Weighted cluster bounds for the two-orbital Kanamori model on the square lattice at n = 2

Spin-½ electrons move on an infinite two-dimensional lattice. Each site i also has a second orbital, labelled i′. The bond vectors, in the lattice basis, are (1,0), (0,1). Each site has four bonds.

  H = Σ_bonds [−t T_ij − t′ T_i′j′] + Σ_sites [(U/2) q_i² + (U₂/2) q_i′² + ε′ q_i′ + U′ q_i q_i′ − J_H(2 S_i·S_i′ + (1/2) q_i q_i′ − P_ii′)],

with T_ij = Σ_σ (c†_iσ c_jσ + h.c.), q_i = n_i − 1, S_i the spin at i and P_ij = c†_i↑ c†_i↓ c_j↓ c_j↑ + h.c. Here t = 1, t′ = 1, U = 4, U₂ = 4, ε′ = 1, U′ = 3.2 and J_H = 0.4. There are n = 2 electrons per site, and e is the ground-state energy per site. How well do clusters of 2 to 4 sites bound e from below?

Bounds are rounded outwards (lower ones down, upper ones up), and levels are rounded down unless marked “about”. Unless stated otherwise, gaps and percentages come from the printed numbers.

Single bonds. Sharing each site's terms equally among its bonds writes H as a sum of two-site operators h.
  2 per cell: h = −(T_12 + T_1′2′) + 0.5(q_1² + q_1′² + q_2² + q_2′²) + 0.75(q_1 q_1′ + q_2 q_2′) − 0.2(S_1·S_1′ + S_2·S_2′) + 0.1(P_11′ + P_22′) + 0.25(q_1′ + q_2′). With N = 0 to 8 electrons the lowest levels are 3, 0.75, −1.0650, −2.3605, −3.1946, −2.1105, −0.5650, 1.5 and 4.
A bond holds N = 4 on average, and that level lies on the levels' lower convex hull, so e ≥ 2 × [−3.1946] = −6.3892.

Upper bounds come from trial states. Uncorrelated sites, filled at random so as to minimize just the on-site terms, have energy −0.2. A Hartree–Fock state in a doubled cell (local spins up to 0.36 per orbital, hardly any net spin) gives e ≤ −1.6945. Separate strips holding 4/5 of the bonds, in matrix-product states of bond dimension 50, give e ≤ −1.2381. A gap is the distance from a lower bound to −1.6945, relative to the energy −0.2 + 1.6945 = 1.4945 gained over the uncorrelated sites.

Anderson's clusters. Averaging a ground state over the lattice's symmetries keeps its energy and gives equivalent terms equal means. So if a cluster operator h has the same total coefficient, for each type of term, as one cell of H − μ Σ (q_i + q_i′), then e = ⟨h⟩, which is at least the lowest level λ of h over all sectors of particle number and Sᶻ. Each bound has its own best μ, and a cluster's means refer to a mixture of the lowest states of h with the right density. The table gives the lower bound on e when each total is shared equally, and when the shares are optimized. Sites are named by position, so 10 is the site at (1,0).
row | sites | shape | bonds | largest sector | equal weights | optimized | gap | seconds
(a) | 00 01 10 | path | 2 | 400 | −4.4367 | −4.2151 | 169% | 0.3
(b) | 00 01 10 11 | 4-ring | 4 | 4900 | −3.0139 | −3.0139 | 88% | 2
(c) | 00 01 02 11 | star | 3 | 4900 | −3.6444 | −3.2829 | 106% | 12

Number the sites as listed, from 1. Row (a) has bonds 12 13. In its certificate, at μ = 0.36, h is the sum over rows of the coefficient times the average of the operators.
operators | equal share | mean at equal shares (uncertified) | optimized coefficient, rounded
q_i², total 2:
  q_1² | 1/3 | 0.44 | 1.58
  q_2², q_3² | 2/3 | 0.58 | 0.42
q_i′², total 2:
  q_1′² | 1/3 | 0.44 | 1.58
  q_2′², q_3′² | 2/3 | 0.58 | 0.42
q_i q_i′, total 3:
  q_1 q_1′ | 1/3 | −0.09 | 2.55
  q_2 q_2′, q_3 q_3′ | 2/3 | −0.34 | 0.45
S_i·S_i′, total −0.8:
  S_1·S_1′ | 1/3 | 0.01 | −0.81
  S_2·S_2′, S_3·S_3′ | 2/3 | 0.01 | 0.01
P_ii′, total 0.4:
  P_11′ | 1/3 | −0.01 | 0.35
  P_22′, P_33′ | 2/3 | −0.08 | 0.05
q_i′, total 0.64:
  q_1′ | 1/3 | 0.01 | 0.44
  q_2′, q_3′ | 2/3 | −0.49 | 0.2
q_i, total −0.36:
  q_1 | 1/3 | −0.01 | −0.35
  q_2, q_3 | 2/3 | 0.49 | −0.01
The terms that leave no choice add −2(T_12 + T_13)/2 − 2(T_1′2′ + T_1′3′)/2.
With 0, 1, 2, … electrons the lowest levels are about 6.72, 1.79, −0.96, −2.70, −3.98, −4.207, −4.216, −4.11, −3.79, −2.41, −0.58, 2.26, 7.28. The proved minimum gives e ≥ −4.2165. A separate certificate, not shown, has less rounded coefficients, and its own minimum over all particle numbers gives −4.2151. Equal weights let ⟨q_2⟩ exceed ⟨q_1⟩ by 0.50, and the optimum brings both to about 0.13.

Reweighting (a) gains 0.2216, or 8.1% of its gap at equal weights. By the unrounded bounds of separate runs, reweighting only q_i′ with q_i gives 40% of that gain, only q_i q_i′ gives 38%, only q_i² with q_i′² gives 21%, only P_ii′ gives 3% and only S_i·S_i′ gives under 1%. Reweighting all but q_i′ with q_i gives 81%, all but q_i q_i′ gives 69%, all but q_i² with q_i′² gives 56%, all but P_ii′ gives 98% and all but S_i·S_i′ gives 92%.

The gap 2.5206 of (a) splits among the terms of H by the difference of their uncertified means:
term | coefficient per site | mean in the bound | in the best trial state | part of the gap
T_ij | −2 | 1.3317 | 0.6325 | 1.3984
T_i′j′ | −2 | 1.3317 | 0.6325 | 1.3984
q_i² | 2 | 0.4096 | 0.2353 | −0.3486
q_i′² | 2 | 0.4096 | 0.2353 | −0.3486
q_i q_i′ | 3 | −0.1235 | 0.0000 | 0.3705
S_i·S_i′ | −0.8 | 0.0223 | 0.1324 | −0.0881
P_ii′ | 0.4 | −0.0209 | 0.0000 | 0.0084
q_i′ | 1 | −0.1302 | 0.0000 | 0.1302

Result: −3.0139 ≤ e ≤ −1.6945, a gap of 88%. The lower bound comes from row (b), by a separate certificate that is not shown.